A moment bootstrap for the spinless t–V model on the strained honeycomb lattice at n = 1/2

Spinless fermions move on an infinite two-dimensional lattice with sites A and B in each cell. Each cell's bonds, with the far end's cell offset in brackets, are of two types:
  α (zigzag chains): B–A(1,0), B–A(0,1), with t = 1
  β (between chains): A–B, with t = 1.4
Each site has three bonds.

  H = Σ_bonds [−t T_ij + V q_i q_j],

with T_ij = c†_i c_j + h.c. and q_i = n_i − ½. Here V = −0.5. There are n = 1/2 fermions per site, or 1 per cell, and e is the ground-state energy per site. Which families of operators raise the lower bound on e most?

Bounds on e are rounded outwards (lower ones down, upper ones up), and a tiny safety margin can shift even round values. Gaps and percentages come from the rounded bounds.

For any operators O_a, the matrix ⟨O_a† O_b⟩ is positive semidefinite. The expectation values (moments) of a ground state averaged over the symmetries of H, particle–hole included, obey this. So the least energy of all symmetric moments that do, and that have the given density, is a lower bound, which a sum of squares certifies. Sites are named by position, so B10 is site B of cell (1,0). The equation of motion
  [c(A11), H] = −[c(B01) + c(B10)] − 1.4 c(B11) − 0.5 [q(B01) + q(B10) + q(B11)] c(A11)
suggests which O to try.

Positive density matrices on single bonds, kept throughout, give e ≥ −1.51251. At that optimum the amplitudes g = ⟨c†_i c_j⟩ around a site have Σg² = 3 × 0.500² ≈ 0.750, above Pauli's limit ⟨n⟩(1 − ⟨n⟩) = 0.500 × 0.500 ≈ 0.250. Operators are taken from windows: those of radius 0 to 5, counted in bonds, around the sites A00 B00 A01 hold 3, 8, 17, 28, 43 and 60 sites. Taking as O every c_i and c†_i in the largest window gives −0.90416. With windows of radius 0, 1, 2, 3 and 5 this bound is −1.13256, −0.93543, −0.91475, −0.90854 and −0.90416.

Upper bounds come from trial states. Uncorrelated sites, filled at random, have energy 0. A Hartree–Fock state with about equal densities on all sites gives e ≤ −0.85446. Separate strips holding 11/12 of the bonds, in matrix-product states of bond dimension 50, give e ≤ −0.82001. A gap is the distance from a lower bound to −0.85446, relative to the energy 0.85446 gained over the uncorrelated sites.

Each round now tries every remaining family and keeps the best. One-site operators fill the window of radius 5, and the others that of radius 4, which has 54 bonds. Here a pair i, j is a bond; l is two bonds from i. Adjoints are included. The 7-site ρ is the density matrix of the sites A00 B00 A01 B01 A10 B10 A11. A ground state also has ⟨[H, O]⟩ = 0, which is tried for number-conserving O of low degree whose equation needs no new moments. Trials above a size limit were skipped. Each entry is the rise of the rounded lower bound, in percent of the distance 0.04970 from −0.90416 to the upper bound, and 0 stands for anything under 0.05.
family | new moments at first | round 1 | round 2 | round 3 | round 4
{n_i, c†_i c_j} | 294 | 15.0 | 1.2 | 0 | 0.3
c_i c_j | 103 | 0 | 0 | 0 | 0
q_i c_j | 332 | 77.7 | kept | kept | kept
q_i q_j | 103 | 0 | 0 | 0 | 0
c†_i c_l | 649 | 0 | 0 | 0 | 0
c_i c_l | 331 | 0 | 0 | 0 | 0
q_i c_l | 824 | 0 | not tried | not tried | not tried
7-site ρ | 407 | 41.5 | 2.2 | kept | kept
⟨[H, O]⟩ = 0 | 0 | no equations | 0 | 0.5 | kept
Once 7-site ρ is in, the gain from ⟨[H, O]⟩ = 0 grows from 0% to 0.5%. Most of what 7-site ρ offered in round 1 is also supplied by q_i c_j. Most of what {n_i, c†_i c_j} offered in round 1 is also supplied by q_i c_j.

In the ladder each row adds to those above it. The last columns are some uncertified means at one optimum. Sums and limits use their unrounded values.
added | moments | largest matrix | seconds for this solve alone | lower bound | gap | T_ij on α | q_i q_j on α | T_ij on β | q_i q_j on β | Σg² | Pauli's limit
bonds only | 4 | 2 | <0.1 | −1.51251 | 77% | 1.000 | −0.250 | 1.000 | −0.250 | 0.750 | 0.250
c_i | 59 | 60 | <0.1 | −0.90416 | 5.8% | 0.409 | 0.046 | 0.714 | −0.107 | 0.211 | 0.250
q_i c_j | 391 | 168 | 0.6 | −0.86554 | 1.3% | 0.440 | −0.025 | 0.660 | −0.094 | 0.206 | 0.250
7-site ρ | 777 | 168 | 1 | −0.86444 | 1.2% | 0.441 | −0.029 | 0.659 | −0.095 | 0.206 | 0.250
⟨[H, O]⟩ = 0 | 777 | 168 | 1 | −0.86419 | 1.1% | 0.441 | −0.028 | 0.659 | −0.096 | 0.206 | 0.250
{n_i, c†_i c_j} | 1051 | 169 | 2 | −0.86402 | 1.1% | 0.440 | −0.028 | 0.660 | −0.096 | 0.206 | 0.250

From the bound −0.86402 after round 4, leaving out c_i costs 0.06337; q_i c_j costs 0.01668; 7-site ρ costs 0.00089; ⟨[H, O]⟩ = 0 costs 0.00042; {n_i, c†_i c_j} costs 0.00017.

The gap 0.00956 of the best bound splits among the terms of H by the difference of their uncertified means:
term | coefficient per site | mean in the bound | in the best trial state | part of the gap
T_ij on α bonds | −1 | 0.44044 | 0.44419 | −0.0038
q_i q_j on α bonds | −0.5 | −0.02842 | −0.04933 | 0.0105
T_ij on β bonds | −0.7 | 0.65963 | 0.66026 | −0.0004
q_i q_j on β bonds | −0.25 | −0.09583 | −0.10898 | 0.0033

Result: −0.86402 ≤ e ≤ −0.85446, a gap of 1.1%.